Weighted cluster bounds for the Kondo lattice model on the dimerized chain at n = 1

Spin-½ electrons move on an infinite one-dimensional lattice with sites A and B in each cell. Each site i also has a localized spin ½, labelled i′. Each cell's bonds, with the far end's cell offset in brackets, are of two types:
  α (strong): A–B, with t = 1
  β (weak): B–A(1), with t = 0.8
Each site has two bonds.

  H = −Σ_bonds t T_ij + Σ_sites J_K S_i·S_i′,

with T_ij = Σ_σ (c†_iσ c_jσ + h.c.) and S_i the spin at i. Here J_K = −2. There is n = 1 electron per site, and e is the ground-state energy per site. How well do clusters of 2 to 5 sites, and stars, bound e from below?

Bounds are rounded outwards (lower ones down, upper ones up), and levels are rounded down unless marked “about”. Gaps and percentages come from the printed numbers.

Single bonds. Sharing each site's terms equally among its bonds writes H as a sum of two-site operators h.
  α, 1 per cell: h = −T_12 − (S_1·S_1′ + S_2·S_2′). With N = 0 to 4 electrons the lowest levels are 0, −1.25, −2.1237, −1.25 and 0.
  β, 1 per cell: h = −0.8 T_12 − (S_1·S_1′ + S_2·S_2′). The levels are 0, −1.05, −1.7426, −1.05 and 0.
The minima add, so e ≥ [−2.1237 − 1.7426]/2 ≥ −1.9332.

Stars. Give each site its own terms and half of each of its bonds. Its neighbours then enter through a single orbital 2, with hopping ½√(Σt²).
  Σt² = 1² + 0.8², so h = −√0.41 T_12 − 2 S_1·S_1′, with lowest levels 0, −0.25 − 0.15√21 ≥ −0.9374, −1.4433, −0.25 − 0.15√21 ≥ −0.9374 and 0 for N = 0 to 4.
So e ≥ 2 × (−1.4433)/2 = −1.4433.

Upper bounds come from trial states. Uncorrelated sites, filled at random so as to minimize just the on-site terms, have energy −0.5. A Fermi sea among frozen local spins (hardly any net spin) gives e ≤ −1.2970. Matrix-product states of bond dimension 16, 40 and 100 give e ≤ −1.3251, −1.3323 and −1.3334. A gap is the distance from a lower bound to −1.3334, relative to the energy −0.5 + 1.3334 = 0.8334 gained over the uncorrelated sites.

Anderson's clusters. Averaging a ground state over the lattice's symmetries keeps its energy and gives equivalent terms equal means. All sites are equivalent. So if a cluster operator h has the same total coefficient, for each type of term, as one cell of H, then 2e = ⟨h⟩, which is at least the lowest level λ of h over all sectors of particle number and Sᶻ. Particle–hole symmetry makes a chemical potential unnecessary. A cluster's means refer to the lowest state of h, or to a mixture if there are several. The table gives the lower bound on e when each total is shared equally, and when the shares are optimized. Sites are named by position, so B1 is site B of cell 1.
row | sites | bonds | largest sector | equal weights | optimized | gap | seconds
(a) | A0 B0 A1 | 1α 1β | 56 | −1.5144 | −1.4433 | 13% | <0.1
(b) | A0 B0 A1 B1 | 2α 1β | 346 | −1.4561 | −1.4317 | 12% | 0.1
(c) | A0 B0 A1 B1 A2 | 2α 2β | 2252 | −1.4383 | −1.3765 | 5.2% | 3
Optimized, (b) with 4 sites beats every equal-weight row.

Number the sites as listed, from 1. Row (a) has bonds α 12, β 23. Its optimized weights round to
  h = −T_12 − 0.8 T_23 − 4 S_2·S_2′.
With 0, 1, 2, … electrons the lowest levels are about 0.00, −1.87, −2.887, −2.887, −2.887, −1.87, 0.00. The proved minimum gives e ≥ −2.8866/2 = −1.4433.

Row (b) has bonds α 12 34, β 23. In its certificate, h is the sum over rows of the coefficient times the average of the operators.
operators | equal share | mean at equal shares (uncertified) | optimized coefficient, rounded
S_i·S_i′, total −4:
  S_1·S_1′, S_4·S_4′ | 1/2 | 0.16 | −0.47
  S_2·S_2′, S_3·S_3′ | 1/2 | 0.11 | −3.53
The terms that leave no choice add −(T_12 + T_34)/2 − 0.8 T_23.
The levels are about 0.00, −1.42, −2.38, −2.65, −2.863, −2.65, −2.38, −1.42, 0.00. The proved minimum gives e ≥ −2.8633/2 ≥ −1.4317. Equal weights let ⟨S_1·S_1′⟩ exceed ⟨S_2·S_2′⟩ by 0.05, and the optimum brings both to about 0.12.

Reweighting (b) gains 0.0244, or 20% of its gap at equal weights.

The gap 0.0983 of (b) splits among the terms of H by the difference of their uncertified means:
term | coefficient per site | mean in the bound | in the best trial state | part of the gap
T_ij on α bonds | −0.5 | 1.4550 | 1.5042 | −0.025
T_ij on β bonds | −0.4 | 1.1579 | 0.8066 | 0.141
S_i·S_i′ | −2 | 0.1205 | 0.1294 | −0.018

Result: −1.3765 ≤ e ≤ −1.3334, a gap of 5.2%. The lower bound comes from row (c), by a separate certificate that is not shown. The best mean-field energy found, −1.2970, is too high by 0.0364 to 0.0795.